Classical Heisenberg spins on the stuffed kagome lattice, with J₁, J₁′, J₂, J₂′ and J₃

The infinite stuffed kagome lattice consists of the integer points (x, y), of type A where x and y are both even and B elsewhere, with metric R² = x² + xy + y². Each site has a classical unit vector S in three dimensions, and H = Σ J Sᵢ·Sⱼ, counting each pair once, with couplings labelled by symmetry class.

class | R² | example | pairs per site
1 | 1 | (0,0) to (1,0), A–B | 3/2
1′ | 1 | (1,0) to (0,1), B–B | 3/2
2 | 3 | (0,0) to (1,1), A–B | 3/2
2′ | 3 | (−1,0) to (0,1), B–B | 3/2
3 | 4 | (0,1) to (2,1), B–B, ends share no class-1 neighbours | 3/2

Bound the ground-state energy per site, E₀, for (J₁, J₁′, J₂, J₂′, J₃) = (5, 4, −3, 2, 1), (−8, 3, 8, −5, −8), (−10, −3, 5, 10, 3) and (5, 3, 1, −1, 1).

Decimal bounds are rounded outwards (lower ones down, upper ones up). Gaps come from the printed bounds.

The Luttinger–Tisza method relaxes |S| = 1 on every site to ⟨|S|²⟩ = 1 on average. The energy is then a quadratic form in Fourier modes, so E₀ ≥ min λ(k), where λ is the lowest eigenvalue of Λ = ½ Σ J e^(ik·r), summed over the separations r from one sublattice to another. Here k·r = ux + vy, and the sublattices are those of (0,0), (0,1), (1,0) and (1,1). The nonzero upper entries are
Λ₁₂ = J₁ cos v + J₂ cos(2u−v)
Λ₁₃ = J₁ cos u + J₂ cos(u−2v)
Λ₁₄ = J₁ cos(u−v) + J₂ cos(u+v)
Λ₂₂ = J₃(cos 2u + cos(2u−2v))
Λ₂₃ = J₁′ cos(u−v) + J₂′ cos(u+v)
Λ₂₄ = J₁′ cos u + J₂′ cos(u−2v)
Λ₃₃ = J₃(cos(2u−2v) + cos 2v)
Λ₃₄ = J₁′ cos v + J₂′ cos(2u−v)
Λ₄₄ = J₃(cos 2u + cos 2v)

Symmetric points of the zone, with some exact eigenvalues, are:
k₁ = (0°, 0°): 2J₃ − J₁′ − J₂′ (×2), and two more
k₂ = (90°, 0°): J₁′ − J₂′, J₂′ − J₁′, and two more
k₃ = (−60°, 60°): (J₁′ − 2J₂′ − 2J₃)/2 (×2), and two more

For (5, 4, −3, 2, 1), in terms of each class's mean C = ⟨Sᵢ·Sⱼ⟩, the energy per site is E = (15/2)C₁ + 6C₁′ − (9/2)C₂ + 3C₂′ + (3/2)C₃ ≥ −45/2. A squared sum of the spins a, b, c, … of a cluster is never negative, and averaging it over the cluster's symmetry images constrains these means. Brackets give the classes of its pairs. Elaborate squares can do better than simple ones, but are listed only where they match the best bound from λ.
On the rhombus a (0,0), b (1,0), c (0,1), d (1,1) [ab, ac in class 1; bc, bd, cd in 1′; ad in 2], L₁ = ⟨|2a + b + c − d|²⟩ = 7 + 8C₁ − 2C₁′ − 4C₂ ≥ 0.
On the rhombus a (0,0), b (1,0), c (−1,1), d (0,1) [ab, ac, ad in 1; bd, cd in 1′; bc in 2′], L₂ = ⟨|2a + b + c + d|²⟩ = 7 + 12C₁ + 4C₁′ + 2C₂′ ≥ 0.
On (0,0), (1,0), (0,1) [ab, ac in 1; bc in 1′], L₃ = ⟨|a + b + c|²⟩ = 3 + 4C₁ + 2C₁′ ≥ 0.
On (2,0), (0,1), (1,2) [ab, ac in 2; bc in 2′], ⟨|2a − b − c|²⟩ = 6 − 8C₂ + 2C₂′, so L₄ = 3 − 4C₂ + C₂′ ≥ 0.
On a (1,0), b (0,1), c (1,1), d (2,1), e (1,2) [ab, ac, bc, cd, ce, de in 1′; ad, be in 2′; ae, bd in 3], L₅ = ⟨|a + b + c + d + e|²⟩ = 5 + 12C₁′ + 4C₂′ + 4C₃ ≥ 0. So E + 543/56 = (15/56)L₁ + (9/28)L₂ + (3/8)L₃ + (6/7)L₄ + (3/8)L₅ ≥ 0.
In floating point, λ = −4, −9.0623, −10.0394 at the symmetric points. The least found is −10.0394, at k₃. That is weaker than the bound so far. The eigenvector at (60°, −60°) would need |S|² = (1.90, 0.70, 0.70, 0.70) on the sublattices.
Lyons and Kaplan fix ⟨|S|²⟩ on each type of site, so a shift of Λ’s diagonal that sums to zero costs unit spins nothing. Adding 15/2 on A and −5/2 on B lifts the least λ to −9, at k₃. A grid of N steps along each reciprocal period misses at most B(2π/N)²/8, where B sums bounds on Λ's second derivatives in those phases. With B = 16, the grid N = 8192 (refined only where needed, in interval arithmetic) has the least λ = −9.0000, and so proves E₀ ≥ −9.0001.
Coplanar spins at azimuth k·r + φ on the site at r (one φ for each sublattice), with k = (60°, −60°), φ = (0°, 180°, 180°, 0°), all at polar angle 90° (as whenever none is given), have C = (−1/2, −1/2, 1, 1, −1/2) and E = −9. So −9.0001 ≤ E₀ ≤ −9. Relative to the size of the upper bound, the gaps were 150% (bonds), 7.7% (squares) and 0.0011% (Lyons–Kaplan, all from the grid and rounding).

For (−8, 3, 8, −5, −8), E = −12C₁ + (9/2)C₁′ + 12C₂ − (15/2)C₂′ − 12C₃ ≥ −48.
On the sites of L₁, L₆ = ⟨|2a − b − c + d|²⟩ = 7 − 8C₁ − 2C₁′ + 4C₂ ≥ 0.
On the rectangle a (1,0), b (0,1), c (2,1), d (1,2) [ab, cd in 1′; ac, bd in 2′; ad, bc in 3], ⟨|a + b − c − d|²⟩ = 4 + 4C₁′ − 4C₂′ − 4C₃, so L₇ = 1 + C₁′ − C₂′ − C₃ ≥ 0.
On the centred triangle a (2,−1), b (0,0), c (1,0), d (1,1) [bc in 1; ac, cd in 1′; ab, bd in 2; ad in 2′], L₈ = ⟨|a + 2b − c + d|²⟩ = 7 − 4C₁ − 4C₁′ + 8C₂ + 2C₂′ ≥ 0.
On (0,0), (−2,1), (0,1) [ac in 1; ab in 2; bc in 3], L₉ = ⟨|a + b − c|²⟩ = 3 − 2C₁ + 2C₂ − 2C₃ ≥ 0. So E + 24 = (3/4)L₆ + 9L₇ + (3/4)L₈ + (3/2)L₉ ≥ 0.
Here λ = −20, −9.8885, −23.4344 at the symmetric points. The least found is −23.4344, at k₃. With B = 56, the grids N = 8, 64, 8192 have the least λ = −22.5662, −23.4218, −23.4344, and so prove E₀ ≥ −26.9, −23.490, −23.4345. The eigenvector at (60°, −60°) would need |S|² in about the ratio 1 : 0.42 : 0.42 : 0.42 on the sublattices.
Adding 33/5 on A and −11/5 on B lifts the least λ to −111/5, at k₁ and k₃. With B = 56, the grid N = 8192 has the least λ = −111/5, and so proves E₀ ≥ −22.2001.
Coplanar spins with k = (60°, −60°), φ = (0°, 0°, 0°, 180°) have C = (1/2, −1/2, −1, 1, −1/2) and E = −87/4. Noncoplanar spins with k = (60°, −60°), φ = (180°, 180°, 180°, 0°) and polar angles (90°, 53.1°, 53.1°, 53.1°) have C = (0.39984, 0.04076, −0.79968, 1, 0.04076) and E ≤ −22.1999. So −22.2001 ≤ E₀ ≤ −22.1999. The gaps were 116% (bonds), 8.1% (squares), 5.6% (Luttinger–Tisza) and 0.00090% (Lyons–Kaplan, all from the grid and rounding).

For (−10, −3, 5, 10, 3), E = −15C₁ − (9/2)C₁′ + (15/2)C₂ + 15C₂′ + (9/2)C₃ ≥ −93/2.
On a (2,−1), b (0,0), c (1,0), d (0,1) [bc, bd in 1; ac, cd in 1′; ab in 2; ad in 3], L₁₀ = ⟨|2a + b − c + d|²⟩ = 7 − 6C₁′ + 4C₂ + 4C₃ ≥ 0.
On the sites of L₇, ⟨|a + b + c + d|²⟩ = 4 + 4C₁′ + 4C₂′ + 4C₃, so L₁₁ = 1 + C₁′ + C₂′ + C₃ ≥ 0.
On the centred triangle a (1,−1), b (−1,0), c (0,0), d (0,1) [ac, bc, cd in 1; ab, ad, bd in 2′], ⟨|a + b − c + d|²⟩ = 4 − 6C₁ + 6C₂′, so L₁₂ = 2 − 3C₁ + 3C₂′ ≥ 0. So E + 19 = (27/40)L₈ + (21/40)L₁₀ + (27/20)L₁₁ + (41/10)L₁₂ + (21/20)(1 + C₃) ≥ 0.
Here λ = −3.2288, −18.2971, −29/2 at the symmetric points. The least found is −18.2971, at k₂. With B = 40, the grids N = 8, 64, 8192 each have the least λ = −18.29706, and so prove E₀ ≥ −21.4, −18.346, −18.2971. The eigenvector at (90°, 0°) would need |S|² = (1.61, 2.39, 0, 0) on the sublattices.
Adding 849/100 on A and −283/100 on B lifts the least λ to −17.4904, at k₂. With B = 40, the grid N = 8192 has the least λ = −17.49038, and so proves E₀ ≥ −17.4904, in 0.1 s.
Coplanar spins with k = (87.3°, 0°), φ = (0°, 0°, 180°, 180°) have C = (0.30193, 0.30193, −0.36326, −0.36326, −0.33037) and E ≤ −15.5476. Noncoplanar spins, optimized in the 16-site cell with periods (4,0), (0,4) (directions not listed), have C = (0.57735, 0, −0.57735, 0, −1) and E ≤ −17.4903. So −17.4904 ≤ E₀ ≤ −17.4903. The gaps were 166% (bonds), 8.6% (squares), 4.6% (Luttinger–Tisza) and 0.00057% (Lyons–Kaplan, all from the grid and rounding).

For (5, 3, 1, −1, 1), E = (15/2)C₁ + (9/2)C₁′ + (3/2)C₂ − (3/2)C₂′ + (3/2)C₃ ≥ −33/2.
On the sites of L₁₀, L₁₃ = ⟨|a + 2b + c + d|²⟩ = 7 + 8C₁ + 4C₁′ + 4C₂ + 2C₃ ≥ 0.
On the sites of L₁, ⟨|a + b + c + d|²⟩ = 4 + 4C₁ + 6C₁′ + 2C₂, so L₁₄ = 2 + 2C₁ + 3C₁′ + C₂ ≥ 0.
On a (0,0), b (1,0), c (2,1), d (1,2) [ab in 1; cd in 1′; bc in 2′; bd in 3; ac, ad in a further class 4, with R² = 7], L₁₅ = ⟨|a + 2b − c + d|²⟩ = 7 + 4C₁ − 2C₁′ − 4C₂′ + 4C₃ ≥ 0. So E + 31/4 = (13/16)L₃ + (1/8)L₁₃ + L₁₄ + (5/16)L₁₅ + (1/4)(1 − C₂′) ≥ 0.
Here λ = −7.8167, −5.1231, −6.9686 at the symmetric points. The least found is −7.8167, at k₁. That is weaker than the bound so far. The eigenvector at (0°, 0°) would need |S|² in about the ratio 1 : 0.19 : 0.19 : 0.19 on the sublattices.
Adding 27/22 on A and −9/22 on B lifts the least λ to −7.2098, at k₁. With B = 10, the grid N = 8192 has the least λ = −7.20978, and so proves E₀ ≥ −7.2098.
Coplanar spins with k = (60°, −60°), φ = (0°, 180°, 180°, 0°) have C = (−1/2, −1/2, 1, 1, −1/2) and E = −27/4. Noncoplanar spins with k = (60°, −60°), φ = (0°, 180°, 180°, 0°) and polar angles (150.9°, 65.8°, 65.8°, 65.8°) have C = (−0.5800, −0.2479, 0.0854, 1, −0.2479) and E ≤ −7.2093. So −7.2098 ≤ E₀ ≤ −7.2093. The gaps were 129% (bonds), 7.5% (squares) and 0.0069% (Lyons–Kaplan).